Where Temple's bound loses for ¹A₁, ³A₁ and ³B₂ in LiH₄⁵⁺ (fan of three triangles, R = 1.5 bohr)

Two electrons move in the continuum around fixed nuclei: H(1), H(2), H(3) and H(4) follow each other at steps of 60° on a circle of radius R about Li, where R = 1.5. In atomic units Ĥ = h₁ + h₂ + 1/r₁₂, with h = −∇²/2 − 3/r_Li − 1/r_H(1) − 1/r_H(2) − 1/r_H(3) − 1/r_H(4). Energies omit the nuclear repulsion, 3·1/1.5 + 4·3/1.5 + 2·1/2.598 + 1/3 ≈ 11.103. The point group is C2v, with Li at (0, 0, −0.37), H(1) at (0, 1.50, −0.37) and H(2) at (0, 0.75, 0.93) and the others placed by symmetry. In each of the sectors ¹A₁ (totally symmetric), ³A₁ and ³B₂ (transforming like y), the levels are E₀ ≤ E₁ ≤ …, with each multiplet counted once. How is a trial function's residual spread over kinetic energy, and what does weighting it gain?

Bounds are rounded outwards (lower ones and ρ down, upper ones up), and gaps and percentages come from the printed numbers. Gaps, w and w·m are rounded up, and shares of ‖r‖² down.

Certified lower bounds on the levels of h include −7.188 (1a₁), −4.125 (2a₁), −4.002 (1b₂), −3.322 (3a₁), −2.724 (2b₂), −2.594 (4a₁) and −2.129 (3b₂). Their sums bound the levels of Ĥ, as the repulsion is positive. Bazley's projection, 1/r₁₂ ≥ (Q r₁₂ Q)⁻¹ with Q spanned by the pairs of 34 orbitals, restores part of it:

sector | some low configurations without repulsion | Bazley's E₀ ≥ | Bazley's E₁ ≥
¹A₁ | (1a₁)² −14.376, 1a₁ 2a₁ −11.313, 1a₁ 3a₁ −10.510 | −12.814 | −10.470
³A₁ | 1a₁ 2a₁ −11.313, 1a₁ 3a₁ −10.510, 1a₁ 4a₁ −9.782 | −10.605 | −9.849
³B₂ | 1a₁ 1b₂ −11.190, 1a₁ 2b₂ −9.912, 1a₁ 3b₂ −9.317 | −10.466 | −9.331

For a normalized ψ of K symmetrized correlated Gaussians, λ = ⟨Ĥ⟩ is an upper bound and r = (Ĥ − λ)ψ is the residual. If λ < ρ ≤ E₁, then (Ĥ − E₀)(Ĥ − ρ) ≥ 0, which gives Temple's E₀ ≥ λ − ‖r‖²/(ρ − λ). Even with half its kinetic energy, h is certified to stay above −13. So with T the electrons' kinetic energy and any s > 0, Ĥ + c ≥ (T + s)/2 for c = 26 + s/2. Dividing the product by Ĥ + c discounts the residual's short wavelengths, and gives the weighted bound E₀ ≥ λ − μ(ρ + c)/(ρ − λ) for a certified μ ≥ 2⟨r|(T + s)⁻¹|r⟩. Both norms are rounded up far enough to cover the rounding of λ.

Both norms come from m(t) = ⟨r|exp(−tT)|r⟩, in which kinetic energies above about 1/t are damped: ‖r‖² = m(0), and μ must be at least 2∫exp(−st)m(t)dt over t > 0. That integrand is convex, so trapezoids overestimate it, and any μ ≥ Σ w·m will do. The weight w is exp(−st) times the lengths of the intervals beside t, with 2/s for the unbounded one. Each sector's first table has m for several bases, and that sum for the largest, all rounded up. Its second compares some smaller bases' gaps with their error, estimated by the height δ of their λ above the best one.

¹A₁ has ρ = −10.47, s = 5 and c = 28.5:

t | m, K = 16 | m, K = 64 | m, K = 256 | w | w·m
0 | 8.01 | 1.22 | 0.287 | 1.00×10⁻⁶ | 2.87×10⁻⁷
1×10⁻⁶ | not computed | not computed | 0.00648 | 5.00×10⁻⁶ | 3.24×10⁻⁸
5×10⁻⁶ | not computed | 0.157 | 0.00190 | 1.90×10⁻⁵ | 3.61×10⁻⁸
2×10⁻⁵ | not computed | 0.0725 | 0.000770 | 9.50×10⁻⁵ | 7.32×10⁻⁸
0.0001 | 1.66 | 0.0266 | 0.000287 | 0.000480 | 1.38×10⁻⁷
0.0005 | 0.461 | 0.00737 | 0.000112 | 0.00190 | 2.13×10⁻⁷
0.002 | 0.164 | 0.00226 | 4.48×10⁻⁵ | 0.00941 | 4.22×10⁻⁷
0.01 | 0.0468 | 0.000668 | 1.26×10⁻⁵ | 0.0457 | 5.76×10⁻⁷
0.05 | 0.0104 | 0.000145 | 2.10×10⁻⁶ | 0.148 | 3.11×10⁻⁷
0.2 | 0.00194 | 1.85×10⁻⁵ | 2.08×10⁻⁷ | 0.203 | 4.23×10⁻⁸

The sum is at most 2.14×10⁻⁶. With μ = 2.14×10⁻⁶ and λ = −12.6725352 the gap is 2.14×10⁻⁶·18.03/2.2025352 ≤ 0.0000176, against Temple's 0.287/2.2025352 ≤ 0.131. So E₀ ∈ [−12.6725528, −12.6725352].

K | λ | δ | ‖r‖² | μ | Temple gap/δ | weighted gap/δ
4 | −12.614 | 0.0585 | 22.9 | 0.120 | 183 | 17
8 | −12.656 | 0.0165 | 13.2 | 0.0324 | 366 | 16
16 | −12.6689 | 0.00364 | 8.01 | 0.00810 | 1001 | 18
32 | −12.67213 | 0.000405 | 3.49 | 0.000997 | 3913 | 20
64 | −12.672487 | 4.82×10⁻⁵ | 1.22 | 0.000120 | 11492 | 20

³A₁ has ρ = −9.849, s = 5 and c = 28.5:

t | m, K = 16 | m, K = 64 | m, K = 256 | w | w·m
0 | 7.57 | 1.88 | 0.306 | 5.00×10⁻⁶ | 1.53×10⁻⁶
5×10⁻⁶ | not computed | not computed | 0.0107 | 2.00×10⁻⁵ | 2.14×10⁻⁷
2×10⁻⁵ | not computed | 0.251 | 0.00389 | 9.50×10⁻⁵ | 3.70×10⁻⁷
0.0001 | 2.50 | 0.0859 | 0.00144 | 0.000480 | 6.92×10⁻⁷
0.0005 | 0.802 | 0.0271 | 0.000542 | 0.00190 | 1.03×10⁻⁶
0.002 | 0.334 | 0.00979 | 0.000213 | 0.00941 | 2.01×10⁻⁶
0.01 | 0.108 | 0.00279 | 6.93×10⁻⁵ | 0.0457 | 3.17×10⁻⁶
0.05 | 0.0267 | 0.000630 | 1.46×10⁻⁵ | 0.148 | 2.17×10⁻⁶
0.2 | 0.00480 | 9.62×10⁻⁵ | 1.72×10⁻⁶ | 0.203 | 3.50×10⁻⁷

The sum is at most 1.16×10⁻⁵. With μ = 1.16×10⁻⁵ and λ = −10.585432 the gap is 1.16×10⁻⁵·18.651/0.736432 ≤ 0.000294, against Temple's 0.306/0.736432 ≤ 0.416. So E₀ ∈ [−10.585726, −10.585432].

K | λ | δ | ‖r‖² | μ | Temple gap/δ | weighted gap/δ
2 | −10.360 | 0.225 | 25.8 | 0.376 | 224 | 61
4 | −10.491 | 0.0944 | 18.1 | 0.121 | 299 | 37
8 | −10.552 | 0.0334 | 12.5 | 0.0531 | 532 | 42
32 | −10.5839 | 0.00153 | 3.34 | 0.00329 | 2970 | 55

³B₂ has ρ = −9.331, s = 5 and c = 28.5:

t | m, K = 16 | m, K = 64 | m, K = 256 | w | w·m
0 | 6.22 | 1.31 | 0.279 | 5.00×10⁻⁶ | 1.40×10⁻⁶
5×10⁻⁶ | not computed | not computed | 0.00991 | 2.00×10⁻⁵ | 1.99×10⁻⁷
2×10⁻⁵ | not computed | 0.164 | 0.00374 | 9.50×10⁻⁵ | 3.56×10⁻⁷
0.0001 | 1.88 | 0.0779 | 0.00130 | 0.000480 | 6.24×10⁻⁷
0.0005 | 0.632 | 0.0240 | 0.000448 | 0.00190 | 8.52×10⁻⁷
0.002 | 0.319 | 0.00799 | 0.000182 | 0.00941 | 1.72×10⁻⁶
0.01 | 0.102 | 0.00251 | 6.01×10⁻⁵ | 0.0457 | 2.75×10⁻⁶
0.05 | 0.0187 | 0.000606 | 1.18×10⁻⁵ | 0.148 | 1.75×10⁻⁶
0.2 | 0.00316 | 8.13×10⁻⁵ | 1.41×10⁻⁶ | 0.203 | 2.87×10⁻⁷

The sum is at most 9.94×10⁻⁶. With μ = 9.94×10⁻⁶ and λ = −10.446854 the gap is 9.94×10⁻⁶·19.169/1.115854 ≤ 0.000171, against Temple's 0.279/1.115854 ≤ 0.251. So E₀ ∈ [−10.447025, −10.446854].

K | λ | δ | ‖r‖² | μ | Temple gap/δ | weighted gap/δ
1 | −9.697 | 0.750 | 22.7 | 1.06 | 83 | 74
2 | −10.230 | 0.217 | 22.9 | 0.359 | 117 | 35
4 | −10.352 | 0.0949 | 16.3 | 0.126 | 168 | 25
8 | −10.416 | 0.0309 | 11.4 | 0.0546 | 340 | 31
32 | −10.4455 | 0.00135 | 3.14 | 0.00304 | 2087 | 39

At most 2.72 m(t) of ‖r‖² can lie at kinetic energies T < 1/t, so the rest lies higher. That share is shown for the largest basis, using a lower bound on its ‖r‖². The table also gives the factors by which the error and the two norms fall as K grows, and the enclosure's width relative to the ionization energy (the ion's ground energy, from a separate trial function, less this level's upper bound: −7.186 + 12.672 = 5.486 for ¹A₁, −7.186 + 10.585 = 3.399 for ³A₁, −7.186 + 10.446 = 3.260 for ³B₂).

sector | share of ‖r‖² | K | δ falls by | μ by | ‖r‖² by | width | seconds for the largest basis
¹A₁ | 1 − 2.72·0.00648/0.285 ≥ 93% at T > 1000000 | 16 → 64 | 76 | 68 | 6.6 | 0.00032% | 71
³A₁ | 1 − 2.72·0.0107/0.304 ≥ 90% at T > 200000 | 4 → 32 | 62 | 37 | 5.4 | 0.0086% | 67
³B₂ | 1 − 2.72·0.00991/0.278 ≥ 90% at T > 200000 | 4 → 32 | 70 | 41 | 5.2 | 0.0052% | 61